Two electrons in a plane and a fixed charge of −0.5 in a trap, antisymmetric: from a local energy fitted at a few configurations to a proof

Electrons 1 and 2 move in the xy plane around a fixed centre of charge −0.5. Their distances from it are a and b, and from each other u, and ∇ acts on the coordinates of both. A harmonic trap of frequency 0.4 pulls both towards the centre. E is the lowest level with orbital angular momentum 0 whose spatial wave function is antisymmetric in 1 and 2 and even under y → −y. In atomic units
  H = −∇²/2 + V, with V = 1/(2a) + 1/(2b) + 1/u + 2a²/25 + 2b²/25.
A large variational calculation gives E ≈ 2.731553 (computed). The task is to prove a lower bound without a basis set.

Use Hylleraas's coordinates s = a + b, t = a − b and u. Let p = ab, and let c = (a² + b² − u²)/(2ab) be the cosine of the angle at the centre. So V = 1/u + s/(2p) + s²/25 + t²/25, and the configurations are |t| ≤ u ≤ s. The lowest state is unique and has no nodes beyond those that its symmetry forces, so it is χ times a function of s, t and u that is even in t, where χ = st. As ∇²χ = 0, ∇²(χf) = χΔf, where Δf = ∇²f + 2∇χ·∇f/χ. Then
  |∇s|² = 2, |∇t|² = 2, |∇u|² = 2, ∇s·∇t = 0, ∇s·∇u = s(1 − c)/u, ∇t·∇u = t(1 + c)/u, Δs = 4/s + s/p, Δt = 4/t − t/p, Δu = 6/u.

The local energy of φ = χ exp(−S) is
  W = Hφ/φ = V + ΔS/2 − |∇S|²/2.
For any state ψ of this form, integration by parts gives ⟨ψ|H − W|ψ⟩ = ∫|∇ψ − ψ∇φ/φ|²/2 ≥ 0, so E ≥ inf W (Barta's inequality). Here S must be finite inside the region. It may have cusps, but no kink across a surface, which would add a delta function to W. It is easy to choose the coefficients that maximize the lowest W on a sample of configurations, but that proves nothing, since the optimum tends to push W down wherever it is not sampled. So minimize W numerically to find a counterexample, a simple configuration where W is lower, add it to the sample, and optimize again. The coefficients are rounded one at a time, optimizing the rest again. Rounding can lower W a little. The final bound is a round number just below inf W, and its gap to E comes from the printed numbers. Where W can diverge, the constraint is that its leading coefficient is not negative. Limits are for ε → 0⁺.

Take S = αs + βu + γ(a² + b²) + δt²/s + η/(30 + s + u), for which
  ∂S/∂s = α − δt²/s² + γa + γb − η/(30 + s + u)²,
  ∂S/∂t = 2δt/s + γa − γb,
  ∂S/∂u = β − η/(30 + s + u)²,
  ΔS = 4(α + 3δ)/s + 6β/u + 8γ + 4γa/s + 4γa/t + 4γb/s − 4γb/t + αs/p − 3δt²/(sp) − 4η/(s(30 + s + u)²) − 6η/(u(30 + s + u)²) − ηs/(p(30 + s + u)²) + 8η/(30 + s + u)³ + 4ηs(1 − c)/(u(30 + s + u)³).
The last two terms of S were picked by scanning about 45 simple ones, with constants sized from the variational wave function. That scan already optimized S over all configurations, and proved E ≥ 2.673 with
  S = 0.08s + 0.114u + 0.19(a² + b²) + 0.14t²/s + 400/(30 + s + u).
Here the coefficients are found again from a sample, and the known optimum's gap to E sets how finely to round, and when to stop.

Begin with a sample of typical configurations, drawn at random from the variational wave function and moved to the nearest points of a coarse grid:
  s = 4, t = 1, u = 3 (94° apart as seen from the centre): W ≈ 1.547 + 1.033α + β + 8γ + 1.4δ − 0.00135η − (α + 0.7111β + 4γ − 0.0625δ − 0.00125η)² − (0.7031β + 0.2212γ + 0.1106δ − 0.0005136η)² − (0.9752γ + 0.4876δ)²
  s = 4.4, t = 2, u = 2.4 (40° apart as seen from the centre): W ≈ 1.924 + 1.027α + 1.25β + 8γ + 1.009δ − 0.001585η − (α + 0.2101β + 4.4γ − 0.2066δ − 0.0008935η)² − (0.9777β + 1.509γ + 0.6861δ − 0.0007219η)² − (1.312γ + 0.5964δ)²
  s = 4.4, t = 2, u = 4 (124° apart as seen from the centre): W ≈ 1.757 + 1.027α + 0.75β + 8γ + 1.009δ − 0.001074η − (α + 0.8594β + 4.4γ − 0.2066δ − 0.001261η)² − (0.5113β + 0.4278γ + 0.1945δ − 0.0003468η)² − (1.954γ + 0.8881δ)²
  s = 5, t = 2, u = 4 (98° apart as seen from the centre): W ≈ 1.886 + 0.8762α + 0.75β + 8γ + 0.9714δ − 0.0009536η − (α + 0.7143β + 5γ − 0.16δ − 0.001127η)² − (0.6999β + 0.6124γ + 0.2449δ − 0.0004601η)² − (1.904γ + 0.7616δ)²
  s = 6, t = 1, u = 5 (112° apart as seen from the centre): W ≈ 2.0229 + 0.67619α + 0.6β + 8γ + 0.97143δ − 0.00065339η − (α + 0.82286β + 6γ − 0.027778δ − 0.0010844η)² − (0.56825β + 0.11062γ + 0.036872δ − 0.00033804η)² − (0.99386γ + 0.33129δ)²
  s = 7, t = 1, u = 3 (48° apart as seen from the centre): W ≈ 2.625 + 0.5774α + β + 8γ + 0.8393δ − 0.0008991η − (α + 0.3889β + 7γ − 0.02041δ − 0.0008681η)² − (0.9213β + 0.3015γ + 0.08615δ − 0.0005758η)² − (0.9535γ + 0.2724δ)²

Round 1. The best coefficients for the sample are about η = 2300, δ = 0.14, γ = 0.37, β = 1.49 and α = 0.285, and the lowest W in it is then 2.988. That is above the computed E, so W must be lower somewhere else.
A counterexample is s = 1/ε, t = 0, u = 1/ε (both far away, in line on opposite sides of the centre), where
  ε²W → 1/25 − γ².
With these coefficients that is −0.097, so W → −∞. Add it to the sample.

Round 2. The best coefficients for the sample are about η = 3000, δ = 0.69, γ = 0.199, β = 1.8 and α = 1.83, and the lowest W in it is then 2.933. That is above the computed E, so W must be lower somewhere else.
A counterexample is s = ε + ε², t = 0, u = ε² (both at the centre, in the same direction from the centre), where
  ε²W → 3β − η/300 + 1.
With these coefficients that is −3.6, so W → −∞. Add it to the sample.

Round 3. The best coefficients for the sample are about η = 880, δ = 0.29, γ = 0.199, β = 0.645 and α = 0.25, and the lowest W in it is then 2.731.
A counterexample is s = ε + ε², t = ε, u = ε (both at the centre, in line on the same side of the centre), where
  ε²W → α − 3δ − η/900 + 1.
With these coefficients that is −0.60, so W → −∞. Add it to the sample.

Round 4. The best coefficients for the sample are about η = 480, δ = 0.19, γ = 0.1999, β = 0.2 and α = 0.11, and the lowest W in it is then 2.711.
A counterexample is s = 1002, t = 1000, u = 1000 (in line on the same side of the centre), where
  W ≈ 80160.7 + 0.502496α + 0.003β + 8γ − 1.48952δ − 0.000000121948η − (α + 1002γ − 0.996012δ − 0.000000242188η)² − (β + 1000γ + 1.99601δ − 0.000000242188η)².
With these coefficients that is −118. Add it to the sample.

Round 5. The best coefficients for the sample are about η = 480, δ = 0.19, γ = 0.1997, β = 0.2 and α = 0.11, and the lowest W in it is then 2.711.
A counterexample is s = 502, t = 500, u = 500 (in line on the same side of the centre), where
  W ≈ 20080.66 + 0.5049821α + 0.006β + 8γ − 1.47909δ − 0.0000004761452η − (α + 502γ − 0.9920477δ − 0.000000938946η)² − (β + 500γ + 1.992032δ − 0.000000938946η)².
With these coefficients that is −37.9. Add it to the sample.

Round 6. The best coefficients for the sample are about η = 470, δ = 0.195, γ = 0.199, β = 0.19 and α = 0.11, and the lowest W in it is then 2.711.
A counterexample is s = 102, t = 100, u = 100 (in line on the same side of the centre), where
  W ≈ 816.7 + 0.5246α + 0.03β + 8γ − 1.397δ − 0.000009983η − (α + 102γ − 0.9612δ − 0.00001858η)² − (β + 100γ + 1.961δ − 0.00001858η)².
With these coefficients that is −9.2. Add it to the sample.

Round 7. The best coefficients for the sample are about η = 450, δ = 0.2, γ = 0.1976, β = 0.17 and α = 0.1, and the lowest W in it is then 2.709.
A counterexample is s = 52, t = 50, u = 50 (in line on the same side of the centre), where
  W ≈ 208.69 + 0.54827α + 0.06β + 8γ − 1.2986δ − 0.00003317η − (α + 52γ − 0.92456δ − 0.000057392η)² − (β + 50γ + 1.9231δ − 0.000057392η)².
With these coefficients that is −1.60. Add it to the sample.

Round 8. The best coefficients for the sample are about η = 420, δ = 0.21, γ = 0.1957, β = 0.134 and α = 0.1, and the lowest W in it is then 2.708.
A counterexample is s = 32, t = 30, u = 30 (in line on the same side of the centre), where
  W ≈ 77.51 + 0.5786α + 0.1β + 8γ − 1.173δ − 0.00007504η − (α + 32γ − 0.8789δ − 0.0001181η)² − (β + 30γ + 1.875δ − 0.0001181η)².
With these coefficients that is 1.00. Add it to the sample.

Round 9. The best coefficients for the sample are about η = 390, δ = 0.22, γ = 0.1937, β = 0.1 and α = 0.1, and the lowest W in it is then 2.706.
A counterexample is s = 22, t = 20, u = 20 (in line on the same side of the centre), where
  W ≈ 35.934 + 0.61472α + 0.15β + 8γ − 1.026δ − 0.0001368η − (α + 22γ − 0.82645δ − 0.0001929η)² − (β + 20γ + 1.8182δ − 0.0001929η)².
With these coefficients that is 1.956. Add it to the sample.

Round 10. The best coefficients for the sample are about η = 360, δ = 0.23, γ = 0.1918, β = 0.067 and α = 0.098, and the lowest W in it is then 2.703.
A counterexample is s = 12, t = 10, u = 12 (in line on opposite sides of the centre), where
  W ≈ 10.389 + 0.71212α + 0.25β + 8γ − 0.63636δ − 0.00027914η − (α + β + 12γ − 0.69444δ − 0.00068587η)² − (10γ + 1.6667δ)².
With these coefficients that is 2.223. Add it to the sample.

Round 11. The best coefficients for the sample are about η = 330, δ = 0.25, γ = 0.1849, β = 0.034 and α = 0.1167, and the lowest W in it is then 2.696.
A counterexample is s = 7, t = 6, u = 7 (in line on opposite sides of the centre), where
  W ≈ 4.6198 + 1.3626α + 0.42857β + 8γ − 1.5165δ − 0.0008313η − (α + β + 7γ − 0.73469δ − 0.0010331η)² − (6γ + 1.7143δ)².
With these coefficients that is 2.407. Add it to the sample.

Round 12. The best coefficients for the sample are about η = 480, δ = 0.18, γ = 0.184, β = 0.2 and α = 0.16, and the lowest W in it is then 2.688.
A counterexample is s = 9, t = 6, u = 9 (in line on opposite sides of the centre), where
  W ≈ 5.19 + 0.622α + 0.333β + 8γ + 0.133δ − 0.000342η − (α + β + 9γ − 0.444δ − 0.000868η)² − (6γ + 1.33δ)².
With these coefficients that is 2.574. Add it to the sample.

Round 13. The best coefficients for the sample are about η = 390, δ = 0.19, γ = 0.185, β = 0.1 and α = 0.11, and the lowest W in it is then 2.687.
A counterexample is s = 6, t = 4, u = 6 (in line on opposite sides of the centre), where
  W ≈ 2.8467 + 0.93333α + 0.5β + 8γ + 0.2δ − 0.00070457η − (α + β + 6γ − 0.44444δ − 0.0011338η)² − (4γ + 1.3333δ)².
With these coefficients that is 2.626. Add it to the sample.

Round 14. The best coefficients for the sample are about η = 390, δ = 0.14, γ = 0.194, β = 0.1 and α = 0.027, and the lowest W in it is then 2.682.
A counterexample is s = 3, t = 0, u = 2 (84° apart as seen from the centre), where
  W ≈ 1.5267 + 1.3333α + 1.5β + 8γ + 2δ − 0.0021574η − (α + 0.66667β + 3γ − 0.0013605η)² − (0.74536β − 0.00060845η)².
With these coefficients that is 2.656. Add it to the sample.

Round 15. The best coefficients for the sample are about η = 340, δ = 0.15, γ = 0.192, β = 0.045 and α = 0.039, and the lowest W in it is then 2.680.
No configuration is much lower now. With S = 0.039s + 0.045u + 0.192(a² + b²) + 0.15t²/s + 340/(30 + s + u), the inequality W ≥ 2.666, with its denominators cleared, was verified rigorously for all configurations by Bernstein subdivision. That proves E ≥ 2.666, which leaves a gap of 0.066 to the computed E. This bound is worse than the 2.673 that the scan had already proved. Without rounding, the lowest W in the sample could reach 2.681 (computed). So no coefficients can give more than about that, and the rest of the gap needs more terms.